Choosing N-representability conditions beyond P, Q and G: 7 electrons in 6 orbitals of the radical anion of pentatetraene with its C4–C5 bond stretched to 2.25 Å

C₅H₄⁻, the radical anion of pentatetraene (SMILES C=C=C=C=C, with its heavy atoms numbered from the left), with its C4–C5 bond stretched from 1.33 to 2.25 Å. Bond lengths in Å: C2–C3, C3–C4 1.28. We keep 7 electrons in 6 localized ROHF/6-31G orbitals of the doublet, and freeze the other 28. Filled in the mean field: 1 = σ(C4–C5), 2 = π(C2–C3–C4), 3 = p(C5). Half filled: 4 = p(C2) − p(C4). Empty: 5 = σ*(C4–C5), 6 = π*(C2–C3–C4).

H = Σ h_pq E_pq + ½ Σ (pq|rs)(E_pq E_rs − δ_qr E_ps), where E_pq = a_p†a_q + b_p†b_q, and a and b annihilate up and down electrons. Our bounds are for this finite model, defined by these rounded integrals, with h_pq = h_qp, (pq|rs) = (qp|rs) = (rs|pq) and all others zero. Repulsion integrals under 10 were replaced by their mean field. All energies are in millihartree.
h11 = −2313, h22 = −1790, h33 = −1667, h44 = −1699, h55 = −1854, h66 = −1443, h12 = −2, h13 = −4, h14 = −15, h15 = −87, h16 = 16, h23 = 33, h24 = 261, h26 = 37, h34 = −42, h36 = 16, h45 = 7, h46 = 251
(11|11) = 563, (11|22) = 253, (11|33) = 307, (11|44) = 338, (11|55) = 431, (11|66) = 320, (22|22) = 427, (22|33) = 147, (22|44) = 343, (22|55) = 188, (22|66) = 429, (33|33) = 515, (33|44) = 179, (33|55) = 475, (33|66) = 166, (44|44) = 370, (44|55) = 241, (44|66) = 374, (55|55) = 585, (55|66) = 226, (66|66) = 477
(13|13) = 12, (14|14) = 36, (15|15) = 101, (16|16) = 26, (24|24) = 94, (26|26) = 90, (35|35) = 28, (45|45) = 12, (46|46) = 100
(11|15) = 88, (11|16) = −11, (11|23) = −12, (11|24) = −102, (11|26) = 24, (11|34) = 10, (11|36) = −13, (11|46) = −122, (11|56) = −20, (22|15) = 47, (22|24) = 16, (22|26) = −53, (22|34) = 18, (22|45) = 18, (22|46) = 35, (33|14) = 16, (33|15) = −85, (33|24) = −36, (33|34) = −33, (33|36) = 11, (33|45) = −27, (33|46) = −42, (44|14) = −16, (44|15) = 68, (44|24) = −19, (44|26) = 26, (44|34) = 20, (44|45) = 14, (44|46) = −23, (55|14) = 18, (55|15) = −67, (55|16) = −14, (55|24) = −61, (55|26) = 11, (55|34) = −21, (55|45) = −29, (55|46) = −72, (55|56) = −15, (66|14) = −11, (66|15) = 68, (66|24) = −16, (66|26) = −54, (66|34) = 20, (66|45) = 18
(12|14) = −17, (12|16) = 13, (13|35) = −14, (14|15) = −10, (14|16) = −29, (14|45) = 12, (14|46) = 10, (14|56) = −12, (15|24) = −28, (15|34) = 17, (15|45) = 17, (15|46) = −35, (16|45) = −11, (16|56) = 12, (24|26) = 23, (24|46) = 87, (24|56) = 11, (46|56) = 12

How cheaply can we bound the energy E of the lowest doublet to within 5? The variational 2-RDM (two-electron reduced density matrix) lower bound, or bootstrap, is a semidefinite program. Its unknowns are the one- and two-body moments (expectation values), and it minimizes ⟨H⟩ under conditions that the true state meets. The moments that it finds, the minimizer, need not be those of any state. They can be taken real, and averaged over spin rotations. For an open shell, averaging over rotations makes the program smaller but the bound weaker. We start with the sum rules ⟨N⟩ = 7, ⟨E_pq N⟩ = 7⟨E_pq⟩ and ⟨S²⟩ = ¾, and with ⟨O†O⟩ ≥ 0 for every O that removes two electrons (the P condition), adds two (Q) or moves one (G). At each step we try further conditions, going on to larger ones, up to a limit, if none gains much. We shortlist them by their results, and from that list keep the cheapest that meets the target, or else the cheapest that gains at least nine tenths as much as the best.

For orbital 1, say, α1 = a1†a1, β1 = b1†b1, α1′ = 1 − α1, n1 = E11, m1 = 2 − n1, q1 = n1 − 1, S1 is its spin, and z1, s1 and d1 project on zero, single and double occupation. A configuration lists the number of electrons in each orbital. The upper bound comes from a truncated configuration-interaction (CI) trial state, here CISD (up to two electrons moved from 222100), at −7386.92. Its main configurations, with their weights rounded down, are 222100 91.2%, 212101 2.7%, 221200 1.4%, 121210 0.93%, 202102 0.86%, 022120 0.75%. We build several such states with the help of full CI, which is affordable here, and pick one with a small error. Full CI also guides the search, by showing how much is left to gain. Numbers are computed in floating point unless they are called proved. Proved bounds are rounded outwards. Unproved energies and gains can be off by 1 in their last digit, as we round them so that they add up. Working uses the printed numbers, an expectation value given without working uses the unrounded moments, and a 0 may be a small number rounded.

Step 1. P, Q and G give −7409.45, which leaves a gap of 22.53. We show a few of the moments, rounded, in units of 10⁻³. We mostly pick ones that differ a lot from the trial state's, or that a test below depends on.
moment | meaning | trial state | minimizer
d6 | π*(C2–C3–C4) doubly occupied | 9 | 30
m3 | holes in p(C5) | 38 | 244
n5 | electrons in σ*(C4–C5) | 47 | 187
m2n6 | holes in π(C2–C3–C4) times electrons in π*(C2–C3–C4) | 63 | 95
q4n6 | excess electrons in orbital 4 times electrons in π*(C2–C3–C4) | 0 | −17
S4·S6 | spin correlation of orbital 4 and π*(C2–C3–C4) | −15 | −23
E51 | an electron from σ(C4–C5) to σ*(C4–C5) | −85 | −154
Against the trial state, the minimizer changes the terms of H that move no electrons by +47.5. Among the others, it saves most on moving an electron from σ(C4–C5) to σ*(C4–C5) (−18.5), then a pair from σ(C4–C5) to σ*(C4–C5) (−10.7), then a pair from orbital 4 to π*(C2–C3–C4) (−7.6).

To find the numbered tests, we scan thousands of simple inequalities at the minimizer, and pick a few that it breaks, favouring short ones with a large estimated gain. For contrast, we sometimes add one that it meets.

(1) W = 2 S4·S6 + S5·S6 vanishes unless π*(C2–C3–C4) has an unpaired electron. If only orbital 4 has one too, W ≥ −3/2, and if only 5 has, W ≥ −¾. If both have, W is ¾ in the quartet and −¾ ± ½√3 in the doublets. So, rounding down, W ≥ −(13/8) s6.
⟨(13/8) s6 + 2 S4·S6 + S5·S6⟩ = (13/8)(5) + 2(−23) + (−5) ≈ −43, which is impossible. The trial state gives 19.8.

(2) X = α4 + α6 − α2′ takes integer values, so X(X − 1) ≥ 0.
⟨½X(X − 1)⟩ = ⟨α2′ − α2′α4 − α2′α6 + α4α6⟩ = 29 − 25 − 23 + 5 = −14, which is impossible. The trial state gives 0.5.

Erdahl's T1 condition is ⟨O†O + OO†⟩ ≥ 0 for any sum O of products of three annihilators. The three-body terms cancel. T2 is like T1, but for products of a creator followed by two annihilators. T2′ extends T2 by letting each of its two squares add its own single annihilators, on any of the same orbitals, to O. Braces limit O to some orbitals. Three sets in braces give the orbitals for each of O's three factors. We can ask that a few orbitals have a positive reduced density matrix, with only the electron numbers and spins that the other orbitals can complete. Its higher moments are new unknowns, shared with any other condition on those orbitals.
A condition's cost is its number of Lagrange multipliers: one for an equation or inequality, and r(r + 1)/2 for each spin block with r rows, which makes 2034 for P, Q and G. Its least eigenvalue is that of its matrix at the current minimizer, in the moments' units, with a row for each distinct product of operators. Its gain is the rise in the bound when we add it and solve again. A density matrix has a row for each allowed state. Higher moments are chosen to make the least eigenvalue as large as possible, even where kept conditions share them.
To search for good orbitals for a type of condition, we estimate the gains of many choices, solve with up to three of the most promising, and list the best. Other candidates may just take the orbitals of a numbered test. In all we solve with 14 conditions, and list 7.
condition | cost | least eigenvalue | gain
(2) for every choice of orbitals | 20 | – | 3.26
T2′ on {4,6} | 81 | −13 | 1.65
density matrix of {4,5,6} | 104 | −1.1 | 2.56
density matrix of {2,4,6} | 104 | −1.1 | 4.38
(1) for every choice of orbitals | 120 | – | 1.81
T1 on {1,2,4,6} | 220 | −14 | 4.97
T2′ on {2,6}†{1,4}{5,6} | 387 | −16 | 2.52
We keep T1 on {1,2,4,6}, and the gap falls to 17.56.

Step 2.
moment | meaning | trial state | minimizer
m3 | holes in p(C5) | 38 | 204
m1m3 | holes in σ(C4–C5) times holes in p(C5) | 10 | 85
m1n5 | holes in σ(C4–C5) times electrons in σ*(C4–C5) | 48 | 139
S3·S4 | spin correlation of p(C5) and orbital 4 | 0 | −71
E51 | an electron from σ(C4–C5) to σ*(C4–C5) | −85 | −135

(3) An orbital that is empty or doubly occupied acts as a spin ½ (Anderson's pseudospin), which adding a pair flips. W = ¼[(n1 − 1)(n3 − 1) + (E13² + E31²)] is a product of the pseudospins of σ(C4–C5) and p(C5). It is ¼ or −¾ if neither is singly occupied, and otherwise 0. So W ≤ ¼(1 − s3).
⟨¼(1 − s3) − W⟩ = ⟨¼ m1 + ½ z3 − ¼ m1m3 − ½ E31²⟩ = ¼(85) + ½(13) − ¼(85) − ½(30) = −8.5, which is impossible. The trial state gives 2.4. Mixing in 8.5/10.9 ≈ 78% of the trial state would repair it, so alone it can close at most that much of the gap.

(4) Let T = S1 + S5 + S6, the spin of σ(C4–C5), σ*(C4–C5) and π*(C2–C3–C4), and X = s5 − s1 − s6. If just 5 is singly occupied, X = 1 and a spin is left over, so T² ≥ ¾. Otherwise X ≤ 0. So T² ≥ ¾X.
⟨T² − ¾X⟩ = ⟨(3/2) s1 + (3/2) s6 + 2 S1·S5 + 2 S1·S6 + 2 S5·S6⟩ = (3/2)(31) + (3/2)(26) + 2(−22) + 2(0) + 2(−8) = 25.5, so it holds. The trial state gives 52.

(5) This tests the amplitude for moving a pair from p(C5) to σ*(C4–C5) with the T1 operators u = a1a5b5, v = a1a3b3 and w = a1a4b4, writing (u,v) for ⟨u†v + vu†⟩.
(u,u) = ⟨α1α5β5 + α1′α5′β5′⟩ = ⟨α1′ − α1′α5 − α1′β5 + α5β5⟩ = 43 − 42 − 28 + 34 = 7
(v,v) = ⟨α1α3β3 + α1′α3′β3′⟩ = ⟨1 − α1′ − α3′ − β3′ + α1′α3′ + α1′β3′ + α3′β3′⟩ = 1000 − 43 − 102 − 102 + 23 + 20 + 13 = 809
(w,w) = ⟨α1α4β4 + α1′α4′β4′⟩ = ⟨α1′ − α1′α4 − α1′β4 + α4β4⟩ = 43 − 36 − 32 + 104 = 79
(u,v) = ⟨a5†b5†b3a3⟩ = −95
(u,w) = ⟨a5†b5†b4a4⟩ = −13
(v,w) = ⟨a4†b4†b3a3⟩ = 0
For O = 8u + v + w, (O,O) = 64(7) + 809 + 79 + 16(−95) + 16(−13) + 2(0) = −392, which is impossible. The trial state gives 258. So alone it can close at most 392/650 ≈ 60% of the gap.

We solve with 26 conditions, and list 12. From a long list like this one we also drop some at random, but never the best of all.
condition | cost | least eigenvalue | gain
(3) alone | 1 | – | 0.54
(5) alone | 1 | – | 0.16
(3) for every choice of orbitals | 30 | – | 0.54
T1 on {1,3,5} | 37 | −8.5 | 0.33
T2′ on {1,3} | 81 | −5.7 | 0.09
density matrix of {2,4,6} | 104 | −0.16 | 0.54
density matrix of {1,3,5} | 104 | −1.3 | 1.90
T1 on {1,3,4,5} | 220 | −24 | 1.40
T2′ on {1,3,5}†{1,3}{3,5} | 423 | −15 | 0.80
T1 on {1,2,4,5,6} | 875 | −10 | 3.10
T2′ on {1,3,4,5}†{1,3,5}{1,3,5} | 1068 | −20 | 1.97
T2 on {1,3,5}†{1,3,4}{1,3,5} | 1074 | −16 | 1.54
The last addition has cut the gain of the density matrix of {2,4,6} from 4.38 to 0.54. We keep T1 on {1,2,4,5,6}, and the gap falls to 14.46.

Step 3. The unit is now 10⁻⁴.
moment | meaning | trial state | minimizer
m3 | holes in p(C5) | 382 | 1822
m3n5 | holes in p(C5) times electrons in σ*(C4–C5) | 349 | 1688
S3·S4 | spin correlation of p(C5) and orbital 4 | −2 | −572
S3·S5 | spin correlation of p(C5) and σ*(C4–C5) | 6 | 249
E51 | an electron from σ(C4–C5) to σ*(C4–C5) | −853 | −1301

(6) This tests the spins and occupations of σ(C4–C5), p(C5) and σ*(C4–C5) with the T1 operators u = a1b3a5, v = a1a3b5 and w = b1a3a5.
(u,u) = ⟨α1β3α5 + α1′β3′α5′⟩ = ⟨α5 + α1′β3′ − α1′α5 − β3′α5⟩ = 760 + 170 − 388 − 505 = 37
(v,v) = ⟨α1α3β5 + α1′α3′β5′⟩ = ⟨β5 + α1′α3′ − α1′β5 − α3′β5⟩ = 760 + 197 − 241 − 505 = 211
(w,w) = ⟨β1α3α5 + β1′α3′α5′⟩ = ⟨α5 + β1′α3′ − β1′α5 − α3′α5⟩ = 760 + 170 − 241 − 339 = 350
(u,v) = ⟨−a3†b5†b3a5⟩ = 166
(u,w) = ⟨−a1†b3†b1a3⟩ = 27
(v,w) = ⟨−a1†b5†b1a5⟩ = −147
For O = 3u − 2v − w, (O,O) = 9(37) + 4(211) + 350 − 12(166) − 6(27) + 4(−147) = −1215, which is impossible. The trial state gives 249.

We solve with 13 conditions, and list 7.
condition | cost | least eigenvalue | gain
(6) with any coefficients | 6 | −87 | 0.21
T1 on {1,3,5} | 37 | −98 | 0.43
T2′ on {1,3} | 81 | −35 | 0.04
T1 on {1,3,4,5} | 220 | −181 | 1.39
T2′ on {3,5}†{1,5}{1,3,5} | 274 | −109 | 0.46
density matrix of {1,3,4,5} | 846 | −6.3 | 5.32
T2′ on {1,3,4,5}†{1,3,5}{1,3,5} | 1068 | −178 | 1.81
We keep the density matrix of {1,3,4,5}, and the gap falls to 9.14.

Step 4.
moment | meaning | trial state | minimizer
m3 | holes in p(C5) | 382 | 1313
q4 | excess electrons in orbital 4 | 256 | 833
s4 | orbital 4 singly occupied | 9706 | 9117
E51 | an electron from σ(C4–C5) to σ*(C4–C5) | −853 | −1225
E62² | a pair from π(C2–C3–C4) to π*(C2–C3–C4) | −1775 | −2253
Against the trial state, the minimizer changes the terms of H that move no electrons by +26.9. Among the others, it saves most on moving an electron from σ(C4–C5) to σ*(C4–C5) (−12.2), then a pair from π(C2–C3–C4) to π*(C2–C3–C4) (−4.3), then two electrons from σ(C4–C5) and orbital 4 to σ*(C4–C5) and π*(C2–C3–C4) (−3.9).

Three-positivity is ⟨O†O⟩ ≥ 0 for every O with terms of degree one and three, with the three-body moments as new unknowns.
We solve with 15 conditions, and list 6.
condition | cost | least eigenvalue | gain
T2′ on {1,2} | 81 | 58 | 0.00
density matrix of {1,4,5,6} | 846 | −1.7 | 2.63
T1 on {1,3,4,5,6} | 875 | −53 | 0.23
T2′ on {2,3,4,6}†{2,4,6}{2,4,6} | 1068 | −23 | 0.13
T2′ on {1,3,4,5}†{1,3,5}{1,3,5} | 1068 | 4.0 | 0.00
three-positivity on {2,4,6} | 1094 | −8.4 | 0.20
We keep the density matrix of {1,4,5,6}, and the gap falls to 6.51.

Step 5.
moment | meaning | trial state | minimizer
m3 | holes in p(C5) | 382 | 1342
s4 | orbital 4 singly occupied | 9706 | 9019
m2n6 | holes in π(C2–C3–C4) times electrons in π*(C2–C3–C4) | 633 | 754
E32 | an electron from π(C2–C3–C4) to p(C5) | 29 | −58
E51 | an electron from σ(C4–C5) to σ*(C4–C5) | −853 | −1234

(7) This tests the amplitude for moving an electron from π(C2–C3–C4) to p(C5) with the T1 operators u = a2a4a6 and v = a3a4a6.
(u,u) = ⟨α2α4α6 + α2′α4′α6′⟩ = ⟨α2′ − α2′α4 − α2′α6 + α4α6⟩ = 264 − 183 − 169 + 89 = 1
(v,v) = ⟨α3α4α6 + α3′α4′α6′⟩ = ⟨α3′ − α3′α4 − α3′α6 + α4α6⟩ = 671 − 579 − 35 + 89 = 146
(u,v) = ⟨−a3†a2 + a3†a2α4 + a3†a2α6⟩ = −(−29) + 34 + (−13) = 50
For O = 4u − v, (O,O) = 16(1) + 146 − 8(50) = −238, which is impossible. The trial state gives 183. So alone it can close at most 238/421 ≈ 57% of the gap.

Doublet or quartet limits O to that spin.
We solve with 21 conditions, and list 12.
condition | cost | least eigenvalue | gain
(7) alone | 1 | – | 0.05
T1 on {4}{6}{2,3} | 13 | −14 | 0.07
T2′ on {1,2} | 81 | 51 | 0.00
density matrix of {1,2,4,6} | 846 | −0.39 | 1.00
T1 on {1,3,4,5,6} | 875 | −15 | 0.02
T1 on {2,3,4,5,6} | 875 | −21 | 0.11
T2′ on {1,2,3,4}†{4,6}{5,6} | 898 | −30 | 0.26
all of T1 | 2695 | −29 | 0.66
quartet T2 on {1,2,4,5,6}†{1,3,4,5,6}{2,3,4,5,6} | 2850 | −18 | 0.19
T2′ on {1,2,4,5,6}†{2,6}{2,3,4,5,6} | 4908 | −26 | 0.45
T2 on {1,2,3,4,5,6}†{3,4,6}{1,2,3,4,5} | 14874 | −42 | 0.44
T2′ on {1,2,3,4,6}†{1,2,3,4,5,6}{1,2,3,4,5,6} | 21378 | −117 | 2.55
We keep T2′ on {1,2,3,4,6}†{1,2,3,4,5,6}{1,2,3,4,5,6}, and the gap falls to 3.96.

These five additions cost 24165, and meet the target. Leaving out each addition in turn would lose 0.00, 0.02, 1.13, 0.58 and 2.55. So T1 on {1,2,4,5,6}, the costliest that the target can spare, could now be dropped, which would save 875 and leave a gap of 3.98. For comparison, P, Q and G would leave 11.02 with all of T1 at a cost of 2695, or 4.28 with all of T2′ at a cost of 30201.

For the member of the multiplet with Sz = S, which S₊ annihilates, instead of the average over rotations, P, Q and G alone would cost 5772 and leave an energy gap of 14.05.

For the conditions that we kept, the Lagrange multipliers write H as a constant plus terms with nonnegative expectation values (a sum-of-squares certificate, too long to print). Rounding them and the trial state, checking in exact arithmetic and rounding the result outwards proves −7390.89 ≤ E ≤ −7386.92.
Evaluating the certificate in the trial state shows where the remaining gap is, rounded so as to add up: 0.10 in P, 0.30 in Q, 0.37 in G, 0.06 in T1 on {1,2,4,5,6}, 0.43 in the density matrix of {1,3,4,5}, 0.29 in the density matrix of {1,4,5,6} and 2.41 in T2′ on {1,2,3,4,6}†{1,2,3,4,5,6}{1,2,3,4,5,6}. The other condition has under 0.01. Full CI gives −7389.38, so 2.46 of the gap is the trial state's own error.